He⁺ in a spherical cavity with a Neumann wall: Temple and Lehmann bounds

In atomic units, H = −½∇² − 2/r acts in the 3D continuum region r < 3, with ∂ψ/∂r = 0 at r = 3. Enclose E, the lowest level with ℓ = 1. Levels are counted within that sector.

Bounds, including intermediate ones, are rounded outwards (lower ones down, upper ones up). Gaps and percentages come from the printed numbers.

If E < ρ ≤ E₂, the second level, then (H − E)(H − ρ) ≥ 0. That gives Temple's E ≥ ⟨H⟩ − variance/(ρ − ⟨H⟩) whenever ⟨H⟩ < ρ. A polynomial with one node whose local energy Hψ/ψ is proved to exceed 0.46 shows that E₂ does too. Rounding down, take ρ = 0.4.

Put r = 3x and write the radial function as r f(x). On 0 < x < 1,
  Hf = [−x f″ − 4f′ − 12f]/(18x).
The measure is x⁴ dx, and f needs f′(1) = −f(1). The first three basis functions are
  f₁ = 2 − x,  Hf₁ = −(10/9)/x + 2/3
  f₂ = 3x − 2x²,  Hf₂ = −(2/3)/x − 8/9 + (4/3)x
  f₃ = 4x² − 3x³,  Hf₃ = −20/9 + (1/3)x + 2x²
i, j | ⟨fᵢ, fⱼ⟩ | ⟨fᵢ, Hfⱼ⟩ | ⟨Hfᵢ, Hfⱼ⟩
1, 1 | 29/105 | −8/45 | 158/1215
1, 2 | 1/4 | −29/189 | 47/405
2, 2 | 29/126 | −41/315 | 20/189
1, 3 | 19/84 | −101/756 | 59/567
2, 3 | 19/90 | −1/9 | 31/315
3, 3 | 97/495 | −29/315 | 37/378

Alone, f₁ has ⟨H⟩ = −56/87 ≈ −0.6437 and variance 0.056517. Subtracting 0.056517/1.0437 ≈ 0.0542 gives E ≥ −0.6979.
The 2×2 secular equation 15255ε² + 2088ε − 5776 = 0 has roots −0.68755 and 0.55069 (rounded up), so E ≤ −0.68755. Lehmann's vector, which maximizes the Temple bound, is near
  f = 3f₁ − f₂ = 6 − 6x + 2x²,
  Hf = −(8/3)/x + 26/9 − (4/3)x,
with ⟨H⟩ = −255/383 ≈ −0.6658 and variance 0.03365. Subtracting 0.03365/1.066 ≈ 0.0316 gives E ≥ −0.6974.
The 3×3 secular equation 2601ε³ − 7596ε² − 2731ε + 2618 = 0 has roots −0.69273, 0.46095 and 3.1523 (rounded up), so E ≤ −0.69273. Lehmann's vector is near
  f = 3f₁ − 3f₂ + f₃ = 6 − 12x + 10x² − 3x³,
  Hf = −(4/3)/x + 22/9 − (11/3)x + 2x²,
with ⟨H⟩ = −1639/2381 ≈ −0.68837 and variance 0.008162. Subtracting 0.008162/1.088 ≈ 0.00750 gives E ≥ −0.69587.

More polynomials close the gap, which is given relative to Δ = E₂ − E ≈ 1.15:
functions | Ritz upper | Temple with Ritz's vector | Lehmann lower | gap/Δ | seconds
1 | −0.643 | −0.698 | −0.698 | 0.048 | 0.001
2 | −0.6875 | −0.7070 | −0.6973 | 0.0085 | 0.002
3 | −0.6927 | −0.6961 | −0.6959 | 0.0028 | 0.003
4 | −0.69313 | −0.69338 | −0.69337 | 2.1e-4 | 0.004
6 | −0.69315394 | −0.69315425 | −0.69315419 | 2.2e-7 | 0.006
8 | −0.693153951420 | −0.693153951513 | −0.693153951488 | 5.9e-11 | 0.009

At ρ = 0.4, raising the lower bound from −0.6959 to −0.693153951488 closes 86% of the 3-function gap.

Local-energy bounds on the lowest level at four values of ℓ:
ℓ | lower | upper
0 | −2.0046 | −2.0045
1 | −0.6932 | −0.6931
2 | −0.2223 | −0.2222
3 | 0.3254 | 0.3255
So E lies above the lowest level of ℓ = 0, and below every level of ℓ = 2 and 3.